Exact dimer ground states of the spin-½ bond-alternating diamond chain

Each cell n ∈ ℤ has spins aₙ, bₙ and cₙ of length ½ (ħ = 1), in that order. With Tₙ = aₙ + bₙ,

H = D + λV, D = Σₙ 0.5 Tₙ², V = Σₙ [cₙ·Tₙ₊₁ + 2 cₙ·Tₙ].

Singlets on these dimers have energy 0. Bracket the range −λ₋ ≤ λ ≤ λ₊ in which no state is lower.

If C is a spin, or a sum of spins, outside a dimer of total spin T, and has length at most ℓ, then −r T²/2 ≤ C·T ≤ ℓ T²/2, with r = 1 for ℓ = ½ and ℓ + 1 otherwise, the triplet being the worst case. H ≥ 0 as long as each dimer's term in D pays for its terms in λV.

For λ > 0, the terms of V, grouped by dimer, obey (cₙ₋₁ + cₙ)·Tₙ + cₙ·Tₙ ≥ −(2 + 1) Tₙ²/2, so λ₊ ≥ 1/3.

Any state with ⟨λV⟩ < 0 wins once |λ| > ⟨D⟩/|⟨V⟩|. As a product state that repeats every two cells, couple a₁ with b₁ to a singlet, so that ⟨a₁·b₁⟩ = −3/4; likewise c₁ with a₂; likewise b₂ with c₂. Per cell this has ⟨D⟩ = 3/8 and ⟨V⟩ = −9/8, so λ₊ ≤ 1/3. So λ₊ = 1/3 exactly.

For λ < 0, the terms of −V, grouped by dimer, obey −(cₙ₋₁ + cₙ)·Tₙ − cₙ·Tₙ ≥ −(1 + 1/2) Tₙ²/2, so λ₋ ≥ 2/3.

As a product state that repeats every cell, point a₁, b₁, c₁ up. Per cell this has ⟨D⟩ = 1 and ⟨V⟩ = 3/2, so λ₋ ≤ 2/3. So λ₋ = 2/3 exactly.